The ground-state spin of Cr₁₁ as a pair of 5-rings joined through a linking site

All 11 sites are Cr³⁺ (s = 3/2). H = Σ J Sᵢ·Sⱼ over 12 bonds (model values, cm⁻¹):
J = 4 on 1–2, 1–5, 1–11, 2–3, 3–4, 4–5, 6–7, 6–10, 6–11, 7–8, 8–9, 9–10
Without diagonalizing, which total spin from 1/2 to 33/2 has the least energy E(S)? M is the total Sᶻ.

Bounds are rounded outwards (lower ones down, upper ones up). Differences and the percentage come from the printed bounds.

Lieb–Mattis fails on the loop 1–2–3–4–5–1, with its 5 antiferromagnetic bonds. A best collinear state turns 2, 4, 7, 9, 11 down and frustrates 1–5, 6–10, for an energy −108 + 2×18 = −72 and |M| = 3/2. Others tie with it at |M| = 9/2. A matrix-product state certifies E(1/2) ≤ −118.63. Any sector with a lower bound above that is out.

Split H − 16M into solvable pieces, whose minima add up to a lower bound. S(A) sums the spins on the sites A, and a ⊗ b → c gives the sizes of two spins and of their sum. M′ is a piece's own M:
  1.3 S₁·S₂ − 2.5M′ is least at 3/2 ⊗ 3/2 → 1: 1.3×(−2.75) − 2.5×1 = −6.075; likewise S₁·S₅, S₆·S₇ and S₆·S₁₀
  1.5 S₁·S₁₁ − 3M′ is least at 3/2 ⊗ 3/2 → 1: 1.5×(−2.75) − 3×1 = −7.125; likewise S₆·S₁₁
  4 S₂·S₃ − 8M′ is least at 3/2 ⊗ 3/2 → 1: 4×(−2.75) − 8×1 = −19; likewise S₄·S₅, S₇·S₈ and S₉·S₁₀
  4 S₃·S₄ − 8M′ is least at 3/2 ⊗ 3/2 → 1: 4×(−2.75) − 8×1 = −19; likewise S₈·S₉
  1.2 S₁·S(2,5) − 3M′ is least at 3/2 ⊗ 3 → 3/2: 1.2×(−6) − 3×(3/2) = −11.7; likewise S₆·S(7,10)
  S₁·S(2,11) − 2.5M′ is least at 3/2 ⊗ 3 → 3/2: −6 − 2.5×(3/2) = −9.75; likewise S₁·S(5,11), S₆·S(7,11) and S₆·S(10,11)
  0.5 S₁·S(2,5,11) is least at 3/2 ⊗ 9/2 → 3: 0.5×(−8.25) = −4.125; likewise S₆·S(7,10,11)
Bonds in several pieces get their full J: 1.3 + 1.2 + 1 + 0.5 = 4 on 1–2; 1.5 + 2×1 + 0.5 = 4 on 1–11 (and bonds equivalent by symmetry). The pieces' fields total 2×3 + 4×2.5 = 16 on 1, 6, 11; 8 + 3 + 2×2.5 = 16 on 2, 5, 7, 10; 2×8 = 16 on 3, 4, 8, 9. The sum is −4×6.075 − 2×7.125 − 4×19 − 2×19 − 2×11.7 − 4×9.75 − 2×4.125 = −223.2, so at M = S, E(S) ≥ −223.2 + 16S. That reaches −118.63 at S ≈ 6.54, and excludes S ≥ 15/2.

A moment bound minimizes ⟨H⟩ requiring only ⟨O†O⟩ ≥ 0 for spin polynomials O of a given degree (at degree 3, scalars and vectors on connected sites), and that S² acts as S(S+1) in the moments used. Optimality adds two facts about a sector's lowest state: ⟨[H, Sᵢ·Sⱼ×Sₖ]⟩ = 0, and ⟨[O, [H, O]]⟩ ≥ 0 for O = Σ c Sᵢ·Sⱼ. Certified bounds on E(S) (costs are for S = 1/2), with a dash where one wasn't run:
S | multiplets | degree 1 (15 moments, <0.1 s) ≥ | degree 2 (298, 0.2 s) ≥ | + optimality (298, 0.2 s) ≥ | + degree 3 (668, 0.4 s) ≥ | trial ≤
1/2 | 29,150 | −150.02 | −119.76 | −119.55 | −118.81 | −118.63
3/2 | 52,844 | −151.36 | −119.79 | −119.57 | −118.91 | −117.29
5/2 | 67,232 | −150.14 | −117.65 | – | – | −116.20
7/2 | 71,060 | −146.55 | −113.30 | – | – | –
9/2 | 65,680 | −140.65 | −106.80 | – | – | –
11/2 | 54,220 | −132.69 | −98.42 | – | – | –
13/2 | 40,348 | −123.24 | −88.23 | – | – | –
The spins not listed are already excluded.

Degree 1 removes none; degree 2 removes S = 5/2 to 13/2; optimality removes none; degree 3 removes none. E(1/2) is enclosed to 0.18 cm⁻¹ (0.15% of 118.63). The bounds don't decide between S = 1/2 and 3/2. The trial energy for S = 3/2 is 1.34 cm⁻¹ above that for 1/2, and E(3/2) is enclosed to 1.62.

Uncertified, symmetrized ⟨Sᵢ·Sⱼ⟩ at S = 1/2 in the last relaxation (trial state in brackets), for one bond of each symmetry class: −2.05 (−2.05) on 1–2, −2.72 (−2.71) on 1–11, −2.99 (−2.98) on 2–3, −2.05 (−2.05) on 3–4.